The spin of six strongly repelling electrons on a seven-site cluster with 15 bonds

The seven sites have one orbital each, and the 15 bonds are 1–2–…–7, 1–4, 1–6, 2–5, 2–7, 3–5, 3–6, 3–7, 4–7 and 5–7. The Hamiltonian is H = −t Σ hᵢⱼ + U Σ nᵢ↑nᵢ↓, where hᵢⱼ = Σσ (c†ᵢσ cⱼσ + h.c.) hops along a bond. Here t = −1, so energies are in units of |t|.

This finite Hubbard model holds six electrons, and E(S) is its lowest energy with total spin S. Which spin does the ground state have at large U, and from which U on can that be proved?

Each U that suffices for the proof is rounded up, as are bounds marked ≤, and any U up to which a trial state wins is rounded down. Ratios and percentages come from the printed numbers.

The one-electron levels are −2.8834, −1 (twice), 0 (twice), 0.4717 and 4.4117. The fully polarized state fills the lowest six, for an energy of −4.4117 at any U. There is one hole, and the product of the matrix elements −t is positive around every loop, so Nagaoka's theorem puts that state among the lowest at U = ∞. Let T be the hopping, P project on states with no doubly occupied site, and Q = 1 − P. At U = ∞ only PTP is left.

S | multiplets in P | in Q | lowest of T | lowest of PTP
0 | 35 | 455 | −9.7668 | −3.2361
1 | 63 | 525 | −8.7668 | −3.8498
2 | 35 | 105 | −7.7668 | −4.2268
3 | 7 | 0 | −4.4117 | −4.4117

The septet wins at U = ∞, and since that state feels no repulsion, its energy E* ≈ −4.4117 is an upper bound at every U. For another spin, let γ be the height of PTP above E*, and κ the depth of T below E*, so that Q(H − E*)Q ≥ U − κ. With B = QTP, the Schur complement shows that this spin lies above E* once U > κ + ‖B(PTP − E*)⁻¹B†‖, and more crudely once U > κ + ‖B‖²/γ. For S = 2 the crude value is about 3.3551 + 18.28/0.1849. Keeping all of QHQ gives the exact U at which the spin passes E*. Each value is rounded up and verified (0.3 s in all), and covers every larger U.

S | κ | γ | ‖B‖² | U that suffices: crude | with the resolvent | with all of QHQ
0 | 5.3551 | 1.1756 | 30.22 | 31.1 | 16.9 | 9.47
1 | 4.3551 | 0.5619 | 26.24 | 51.1 | 20.7 | 14.7
2 | 3.3551 | 0.1849 | 18.28 | 103 | 38.1 | 33.9

So the ground state is a septet for every U ≥ 33.9. The crude test asks for 3.0 times that, and the resolvent for 1.12 times. Trial states show where full polarization fails. Moving the top electron to the lowest orbital with its spin reversed gains 3.3551, and costs U times the double occupancy Σ⟨nᵢ↑⟩⟨nᵢ↓⟩ = 0.208×0.208 + 3×0.858×0.192 + 3×0.739×0.072 ≈ 0.697. A Gutzwiller factor g on the doubly occupied amplitudes trades one for the other.

g | ⟨T⟩ − E* ≤ | double occupancy ≤ | beats E* for U <
1 | −3.3550 | 0.69741 | 4.81
0.7 | −3.1638 | 0.53037 | 5.96
0.5 | −2.6372 | 0.36556 | 7.21
0.3 | −1.5185 | 0.17180 | 8.83
0.2 | −0.7032 | 0.08441 | 8.33
0.1 | 0.2280 | 0.02253 | never

The best state with one reversed spin beats E* up to U = 33.8. The threshold for full polarization therefore lies between 33.8 and 33.9. The table's best Gutzwiller state gets to 26% of the latter. Uncertified values of E(S) − E*, for the spins that depend on U, are:

U | S = 0 | S = 1 | S = 2
1 | −3.617 | −3.203 | −2.700
2 | −2.257 | −2.246 | −2.143
5 | −0.963 | −0.999 | −1.081
10 | 0.076 | −0.251 | −0.458
20 | 0.678 | 0.147 | −0.131
50 | 0.969 | 0.394 | 0.060
100 | 1.071 | 0.478 | 0.123

Other electron numbers N < 7 go the same way.

N | E* | other S | κ | γ | ‖B‖² | U with the resolvent | with all of QHQ
2 | −4.7301 (S = 0) | 1 | −0.8467 | 0.8467 | 0.00 | 0 | 0
3 | −5.5525 (S = 1/2) | 3/2 | −0.6691 | 0.6691 | 0.00 | 0 | 0
4 | −5.8636 (S = 1) | 0 | 1.9032 | 0.5972 | 24.04 | 14.9 | 9.64
4 | the same | 2 | −0.9802 | 0.9802 | 0.00 | 0 | 0
5 | −5.3746 (S = 3/2) | 1/2 | 3.3922 | 0.3581 | 26.73 | 30.8 | 24.4
5 | the same | 5/2 | −0.4912 | 0.4912 | 0.00 | 0 | 0